Order of two Bloch levels at Γ in a base-centred orthorhombic lattice with space group Ama2

A particle in the infinite continuum has H = −∇² + V, with

V = 0.5 C₁ − 0.6 C₂ − 0.4 C₃
C₁ = cos y sin z
C₂ = sin x sin y cos z
C₃ = cos 2x cos y cos z

The coordinates are the phases bᵢ·r of the conventional cell's reciprocal basis, so ∇² = ∂x² + 1.5∂y² + 2∂z², with energies in units of ħ²b₁²/2m. Reciprocal vectors G = (h, j, l) have integer entries with j + l even, and |G|² = h² + 1.5j² + 2l².

At Bloch vector k = (0, 0, 0), sector A is even under (x, y, z) → (−x, −y, z), and odd under (−x + π, y, z). Sector B is even under (−x + π, y, z), and odd under (−x, −y, z). Bound their lowest levels, E_A and E_B, and Δ = E_B − E_A.

Bounds are rounded outwards (lower ones down, upper ones up). Percentages, and bounds on Δ for this V, come from the printed numbers.

Term by term V ≥ −(0.5×1 + 0.6×1 + 0.4×1) = −1.5, and subdividing the cell proves V ≥ v = −0.792.

Sector A has symmetrized waves of kinetic energy 1, 4.5, 4.5, …, of which 13 are needed.

function | kinetic energy t | mean square
f₁ = cos x | 1 | 1/2
f₂ = cos x cos y cos z | 4.5 | 1/8
f₃ = cos x cos y sin z | 4.5 | 1/8
f₄ = cos x cos 2y | 7 | 1/4
f₅ = sin 2x sin y cos z | 7.5 | 1/8
f₆ = cos x cos 2z | 9 | 1/4
f₇ = cos x sin 2z | 9 | 1/4
f₈ = cos 3x cos y cos z | 12.5 | 1/8
f₉ = cos x cos 2y cos 2z | 15 | 1/8
f₁₀ = cos x cos 2y sin 2z | 15 | 1/8
f₁₁ = cos 3x sin 2z | 17 | 1/4
f₁₂ = sin 2x sin 2y sin 2z | 18 | 1/8
f₁₃ = cos 3x cos 2y sin 2z | 23 | 1/8

C₁f₁ = f₃
C₂f₁ = (1/2) f₅
C₃f₁ = (1/2) f₂ + (1/2) f₈
Vf₁ = −0.2 f₂ + 0.5 f₃ − 0.3 f₅ − 0.2 f₈
C₁f₃ = (1/4) f₁ + (1/4) f₄ − (1/4) f₆ − (1/4) f₉
C₂f₃ = (1/8) f₁₂
C₃f₃ = (1/8) f₇ + (1/8) f₁₀ + (1/8) f₁₁ + (1/8) f₁₃
Vf₃ = 0.125 f₁ + 0.125 f₄ − 0.125 f₆ − 0.05 f₇ − 0.125 f₉ − 0.05 f₁₀ − 0.05 f₁₁ − 0.075 f₁₂ − 0.05 f₁₃

So f₁ has energy θ = 1, and squared couplings (after normalization) w₂ = 0.2²/4 = 0.01, w₃ = 0.5²/4 = 0.0625, w₅ = 0.3²/4 = 0.0225 and w₈ = 0.2²/4 = 0.01. Orthogonal to f₁ and f₃, H ≥ t + v ≥ 4.5 − 0.792 = 3.708. So E = 0.9736 is a lower bound if the Schur complement of H − E on f₁ and f₃ is nonnegative. Each other function lowers that by at most the product of its couplings over t + v − E, which leaves 1/2 × [[a, b], [b, c]], with
a = 0.0264 − 0.01/2.7344 − 0.0225/5.7344 − 0.01/10.7344 ≥ 0.01788
c = 0.8816 − 0.0078125/5.2344 − 0.0090625/7.2344 − (29/6400)/13.2344 − 0.00125/15.2344 − (9/6400)/16.2344 − 0.000625/21.2344 ≥ 0.87831
b = 0.125
As a > 0 and ac ≥ b², E_A ≥ 0.9736. From above, f₁ + u f₃ has energy (1 + 0.25 u + 1.125 u²)/(1 + 0.25 u²), and u = −0.14 gives E_A ≤ 0.9823.

Sector B starts at t = 1, 3.5, 3.5, …, of which twelve are needed.

function | t | mean square
g₁ = sin x | 1 | 1/2
g₂ = sin y cos z | 3.5 | 1/4
g₃ = sin x cos y sin z | 4.5 | 1/8
g₄ = sin x cos y cos z | 4.5 | 1/8
g₅ = sin x cos 2y | 7 | 1/4
g₆ = cos 2x sin y cos z | 7.5 | 1/8
g₇ = sin x cos 2z | 9 | 1/4
g₈ = cos 2x sin 2y | 10 | 1/4
g₉ = sin 3x cos y cos z | 12.5 | 1/8
g₁₀ = sin 2y sin 2z | 14 | 1/4
g₁₁ = sin x cos 2y cos 2z | 15 | 1/8
g₁₂ = cos 2x sin 2y cos 2z | 18 | 1/8

C₁g₁ = g₃
C₂g₁ = (1/2) g₂ − (1/2) g₆
C₃g₁ = −(1/2) g₄ + (1/2) g₉
Vg₁ = −0.3 g₂ + 0.5 g₃ + 0.2 g₄ + 0.3 g₆ − 0.2 g₉
C₁g₂ = (1/4) g₁₀
C₂g₂ = (1/4) g₁ − (1/4) g₅ + (1/4) g₇ − (1/4) g₁₁
C₃g₂ = (1/4) g₈ + (1/4) g₁₂
Vg₂ = −0.15 g₁ + 0.15 g₅ − 0.15 g₇ − 0.1 g₈ + 0.125 g₁₀ + 0.15 g₁₁ − 0.1 g₁₂

Here θ = 1, and w₂ = 0.3²/2 = 0.045, w₃ = 0.5²/4 = 0.0625, w₄ = 0.2²/4 = 0.01, w₆ = 0.3²/4 = 0.0225 and w₉ = 0.2²/4 = 0.01. Keeping g₁ and g₂, with E = 0.9511 below 3.5 − 0.792:
a = 0.0489 − 0.0725/2.7569 − 0.0225/5.7569 − 0.01/10.7569 ≥ 0.01776
c = 1.27445 − 0.01125/5.2569 − 0.01125/7.2569 − 0.005/8.2569 − 0.0078125/12.2569 − 0.005625/13.2569 − 0.0025/16.2569 ≥ 1.26893
b = −0.15
As a > 0 and ac ≥ b², E_B ≥ 0.9511. From above, g₁ + u g₂ has energy (1 − 0.3 u + 1.75 u²)/(1 + 0.5 u²), and u = 0.12 gives E_B ≤ 0.9822.

So far −0.0312 ≤ Δ ≤ 0.0086, which leaves the order open. Now let P project on a sector's n functions of least kinetic energy, listed above or not. Ritz's upper bound ignores the rest. Schur's lower bound keeps the couplings to them, but lowers V to −0.792 among them. Aronszajn's lowers W = V + 0.792 ≥ 0 to WP(PWP)⁻¹PW, and also bounds the second level, which Temple's inequality needs.

sector | n | Ritz (upper) | Schur | Aronszajn | Temple | (upper − best lower)/splitting | time
A | 1 | 1.000 | 0.968 | 0.969 | 0.961 | 176% | 4 ms
A | 3 | 0.9795 | 0.9744 | 0.9745 | 0.9700 | 28% | 4 ms
A | 9 | 0.97594 | 0.97498 | 0.97498 | 0.97301 | 5.4% | 5 ms
A | 21 | 0.9750521 | 0.9750500 | 0.9750500 | 0.9750397 | 0.012% | 6 ms
A | 48 | 0.97505012 | 0.97505009 | 0.97505009 | 0.97504994 | 0.00017% | 11 ms
B | 1 | 1.000 | 0.943 | 0.947 | 0.912 | 301% | 4 ms
B | 3 | 0.983 | 0.951 | 0.952 | 0.940 | 176% | 4 ms
B | 7 | 0.9618 | 0.9569 | 0.9569 | 0.9486 | 28% | 5 ms
B | 17 | 0.957459 | 0.957417 | 0.957417 | 0.957224 | 0.24% | 5 ms
B | 39 | 0.95741955 | 0.95741935 | 0.95741935 | 0.95741739 | 0.0011% | 8 ms

Hence −0.01763077 ≤ Δ ≤ −0.01763054, and B is lower. Among all the levels at this k (uncertified), E_A is band 3 and E_B is band 2.

First-order perturbation theory gives Δ = 0, missing the splitting. Second order gives 1 − 0.0725/3.5 − 0.0225/6.5 − 0.01/11.5 ≈ 0.974955 for A, which is provably too low, by about 0.54% of |Δ|. For B it gives 1 − 0.045/2.5 − 0.0725/3.5 − 0.0225/6.5 − 0.01/11.5 ≈ 0.956955, which is provably too low, by about 2.6% of |Δ|.

By Hellmann–Feynman, ⟨C⟩ is a level's slope in that term's amplitude. Every term has mean 0 in f₁ and g₁. The means in the converged states are uncertified, and the last column is proved.

term | mean in state A | in state B | Δ without the term
C₁ | −0.07 | −0.07 | [−0.0179, −0.0178]
C₂ | 0.01 | 0.07 | [−0.000001, 0.000001]
C₃ | 0.02 | 0.02 | [−0.0177, −0.0176]